Temple and Schur bounds for Cu₆ as a face-sharing double cubane

All 6 sites are Cu²⁺ (s = 1/2). H = Σ J Sᵢ·Sⱼ over 11 bonds (model values, cm⁻¹):
J = 34 on 2–6
J = 30 on 1–2, 1–3, 1–4, 1–5, 1–6, 2–3, 2–4, 2–5, 3–4, 5–6
Bound E(S), the lowest energy of total spin S, and find the ground state's spin.

Bounds are rounded outwards (lower ones down, upper ones up), and the squared elements w and the terms of Schur's sum are rounded up. Errors and differences come from the printed numbers.

With S(…) summing spins, H is H₀ = 30 S₃·S₄ + 30 S₅·S₆ + 30 S₁·S(3,4,5,6) + 30 S(1,3,4,5,6)·S₂ plus V = 4 S₂·S₆. If S(3,4), S(5,6), S(3,4,5,6) and S(1,3,4,5,6) have spins a, b, c and d, H₀ has Kambe's levels ε = 15 a(a+1) + 15 b(b+1) − 15 c(c+1) + 15 S(S+1) − 67.5. Also 4 S₂·S₆ ≥ −4×(1/2)×(1/2 + 1) = −3.

By Weyl, a sector's nth level is at least its nth ε − 3; ρ is this bound for n = 2. Its first Kambe state has ⟨H⟩ = η ≥ E, where each bond of V adds J × projection factors × the dot product of the groups it joins. V's squared elements w to other states follow from 6j symbols, and only nonzero ones are listed. Temple gives E ≥ η − Σw/(ρ − η) if η < ρ. The Schur complement gives E ≥ L if L < ρ and Σ w/(ε − 3 − L) ≤ η − L.

S = 1, 9 multiplets: (a, b, c, d) = (1, 1, 2, 3/2) at ε = −67.5, (0, 0, 0, 1/2) at −37.5, (0, 1, 1, 1/2) at −37.5, (1, 0, 1, 1/2) at −37.5, …
  η = −67.5 + 4×(3/10)×(−5/4) = −69, and ρ = −40.5.
  To (1, 0, 1, 1/2) at −37.5: w = 4²×5/36 < 2.2223
  To (1, 0, 1, 3/2) at −37.5: w = 4²×5/288 < 0.27778
  To (1, 1, 1, 1/2) at −7.5: w = 4²×5/72 < 1.1112
  To (1, 1, 1, 3/2) at −7.5: w = 4²×5/576 < 0.13889
  Temple: E ≥ −69 − 3.75017/28.5 ≥ −69.132.
  Schur: L = −69.1088 works, as 2.2223/28.6088 + 0.27778/28.6088 + 1.1112/58.6088 + 0.13889/58.6088 ≤ 0.07768 + 0.00971 + 0.01896 + 0.00237 = 0.10872 ≤ 0.1088.

S = 0, 5 multiplets: (a, b, c, d) = (0, 0, 0, 1/2) at ε = −67.5, (0, 1, 1, 1/2) at −67.5, (1, 0, 1, 1/2) at −67.5, (1, 1, 1, 1/2) at −37.5, …
  η = −67.5 + 0 = −67.5. The lowest ε is degenerate, so Weyl's E ≥ −70.5 stands.

Diagonalization certifies −69.100541 ≤ E(1) ≤ −69.100540. Errors from that upper end, relative to η − E ≈ −69 + 69.10054 = 0.10054, with Schur and Ritz keeping the lowest Kambe states exactly:
  Weyl: ≥ −70.5 (1392%)
  Temple: ≥ −69.132 (31%)
  1 state: ≥ −69.1088 (8.2%), ≤ −69 (100%)
  6 states: ≥ −69.1019 (1.4%), ≤ −69.079 (21%)
  8 states: ≥ −69.100541 (<0.01%), ≤ −69.100540 (<0.01%)

For other spins Weyl gives E(2) ≥ −10.5 from (1, 1, 2, 3/2), E(3) ≥ 79.5 from (1, 1, 2, 5/2). That leaves S = 0 and 1 open. With every sector diagonalized, E(0) ≤ −70.4999 and any other spin has E ≥ −69.100541, so 0 is lowest, by at least 1.399359 cm⁻¹.